Delsarte–Yudin and Cohn–Woo three-point bounds for 11 particles on the sphere S² with the long-range repulsion −r^(3/2)

N = 11 classical particles lie on the unit sphere in ℝ³, and r is the chord between two. The energy E sums −r^(3/2) over all 55 pairs, and E₀ is its minimum.

Bounds are rounded outwards (lower ones down, upper ones up). The percentages that pairs and triples leave or close come from the printed bounds, and shares of the slack are rounded so that they add up.

With t = x·y = 1 − r²/2, a pair has f(t) = −(2 − 2t)^(3/4). The zonal polynomials of S² are P₁ = t, P₂ = (3t² − 1)/2, P₃ = (5t³ − 3t)/2, P₄ = (35t⁴ − 30t² + 3)/8, P₅ = (63t⁵ − 70t³ + 15t)/8, … By the addition theorem, each structure factor S_k = 1 + (2/11) Σ_pairs P_k(t) is a sum of squares. For h = Σ c_k P_k,
E = 60.5 c₀ − 5.5 h(1) + Σ_pairs (f − h) + 5.5 Σ_(k≥1) c_k S_k,
so E₀ ≥ 60.5 c₀ − 5.5 h(1) if h ≤ f and c₁, c₂, … ≥ 0.

Where should h touch f? The uniform moments are ⟨t^j⟩ = 0, 1/3, 0, 1/5, 0, … If S₁ to S_m vanished, a particle's 10 partners would have Σ t^j = 11⟨t^j⟩ − 1 = −1, 8/3, −1, 6/5, −1, … up to j = m. Rule m, the Gauss or Radau quadrature for these sums, puts w partners at each root t of a polynomial. As f's derivatives are nonnegative, its Hermite interpolant there is an h ≤ f. Each has c_k ≥ 0, and proves E₀ ≥ 5.5 Σ w f. The last column is the rule's own 1 + Σ w P_(m+1)(t), which no real configuration can make negative. All entries are calculated from the unrounded t and w.
m | polynomial | t (w) | f(t) | lower bound | S_(m+1)
1 | 10t + 1 | −1/10 (10) | −1.806 | −99.36 | −3.9
2 | (t + 1)(27t − 5) | −1 (2.41), 5/27 (7.59) | −2.828, −1.442 | −97.673 | −3.4
3 | 21t² + 6t − 5 | −0.651 (4.58), 0.366 (5.42) | −2.450, −1.196 | −97.3402 | −1.2
4 | (t + 1)(25t² + 2t − 5) | −1 (0.81), −0.489 (4.39), 0.409 (4.8) | −2.828, −2.267, −1.134 | −97.3065 | 0.92
At m = 5, 10t³ + 15t² − 3 has a root outside (−1, 1). Rule 4 has S₆ = 4.7, S₇ = −0.66, S₈ = 0.12, S₉ = 0.40, S₁₀ = 1.5. Imposing S_k ≥ 0 up to k = 18 gives −97.3051.

For an explicit h of degree 4, round the nodes to −1, −0.5, −0.5, 0.4, 0.4 (doubled where h is tangent). Calculated unrounded and shown to 6 decimals, f's divided differences are
order 0: −2.828427, −2.279507, −2.279507, −1.146531, −1.146531
order 1: 1.09784, 1.139754, 1.258862, 1.433164
order 2: 0.083827, 0.132343, 0.193669
order 3: 0.034654, 0.068141
order 4: 0.023919
h = −2.828427 + 1.09784(t + 1) + 0.083827(t + 1)(t + 0.5) + 0.034654(t + 1)(t + 0.5)² + 0.023919(t + 1)(t + 0.5)²(t − 0.4)
= −1.682402 + 1.260918t + 0.163899t² + 0.072924t³ + 0.023919t⁴
= −1.622985 + 1.304673 P₁ + 0.122934 P₂ + 0.02917 P₃ + 0.005467 P₄.
Here f − h = (t + 1)(t + 0.5)²(t − 0.4)² f⁽⁵⁾(ξ)/120 ≥ 0, h(1) = −0.16074 and E₀ ≥ −97.307.

Could real particles follow rule 4? Call its shells A, B, C. The polynomials ℓ_a = Σ ℓ_ak P_k that are 1 on shell a and 0 on the others are 0.1852 + 0.1111 P₁ + 0.9259 P₂, 0.1649 − 1.2879 P₁ − 1.4528 P₂, 0.6499 + 1.1768 P₁ + 0.5269 P₂. Sums of their products would be uniform averages, so a pair in shell c, at t, would carry 11 Σ ℓ_ak ℓ_bk P_k(t)/n_k − ℓ_a(1)δ_bc − ℓ_b(1)δ_ac triangles with the other sides a and b, where n_k = 1, 3, 5 counts harmonics. The table uses the unrounded t and ℓ, and takes each triangle on one of its sides.
ab on c | Gram determinant | count
AA on A | −4 | −0.226
AB on A | −2.217 | 0.477
AC on A | −0.349 | −0.436
BB on A | −0.956 | −1.14
BC on A | −0.006 | 5.052
CC on A | −0.669 | 0.179
BB on B | 0.049 | 1.82
BC on B | 0.55 | 1.781
CC on B | 0.263 | 2.077
CC on C | 0.635 | 1.864
The count is negative for AA on A, AC on A and BB on A. The count is positive, although a negative determinant forbids the triangle, for AB on A, BC on A and CC on A.

For three distinct particles x, y, z let u = x·y, v = x·z, p = y·z − uv and q = (1 − u²)(1 − v²). The zonal polynomials of the azimuths about x become Q₀ = 1, Q₁ = p, Q₂ = 2p² − q, Q₃ = 4p³ − 3pq, Q₄ = 8p⁴ − 8p²q + q², Q₅ = 16p⁵ − 20p³q + 5pq², … Averaged over triples, M_k[i, j] = 9⟨u^i v^j Q_k⟩ + ⟨u^(i+j) (1 − u²)^k⟩ is positive semidefinite, by the same addition theorem, and the Gram determinant requires q ≥ p². A semidefinite program adds this up to total degree D, and interval arithmetic verifies its bound.
D | moments | nearest shells t (w) with w > 0.06, uncertified | lower bound | seconds
8 | 40 | …, −0.94 (0.2), −0.64 (1.7), −0.39 (2.8), 0.16 (0.2), 0.42 (4.5) | −97.3034 | 0.2
10 | 66 | …, −0.71 (0.6), −0.46 (3.5), −0.04 (0.5), 0.4 (3.8), 0.51 (0.7) | −97.2999 | 0.4
12 | 101 | …, −0.84 (0.7), −0.56 (2), −0.35 (2.1), 0.25 (0.9), 0.44 (3.8) | −97.29766 | 1.1
14 | 146 | …, −0.68 (1.2), −0.43 (2.9), −0.13 (0.5), 0.35 (2.3), 0.47 (2.3) | −97.29662 | 3.4
16 | 203 | …, −0.49 (2.6), −0.29 (1.1), 0.22 (0.6), 0.39 (2.9), 0.51 (1.3) | −97.29616 | 22

The best of 1000 numerical descents has, numerically, the point group C2v and 5 kinds of site (4 + 2 + 2 + 2 + 1), with t from −0.999 to 0.538. Its verified energy gives −97.29616 ≤ E₀ ≤ −97.28863. Random positions average −88.893, so the correlation energy (the amount that the upper bound saves) is 8.396. Pairs alone leave 0.20% of the correlation energy. Triples close 10.3% of that at D = 8, 31.6% at D = 10, 45.2% at D = 12, 51.5% at D = 14 and 54.3% at D = 16, leaving 0.090%.

At D = 12 the gain over pairs (uncertified) falls to 5% without M₁, 29% without M₂, 45% without M₃ and 88% without M₄. It stays above 95% without any one of q ≥ p², M₀ and M₅. These tests don't cover the other constraints. At D = 16, S₁ to S₈ are 0, 0.00040, 0, 0.12, 1.2, 3.5, 0.31, 0.20 in the relaxed optimum (where 0 means under 10⁻⁴) and 2.7×10⁻⁷, 0.0010, 0.020, 0.15, 1.3, 3.1, 0.35, 0.26 in the trial. On the trial, the certificate's slack comes from M₂ (26%), M₄ (20%), M₃ (17%), penalized triangles (15%), M₀ (15%), M₁ (6%) and smaller terms (1%). No pair's slack can exceed the gap, so interval bounds on it show that a ground state has every r ≥ 0.22.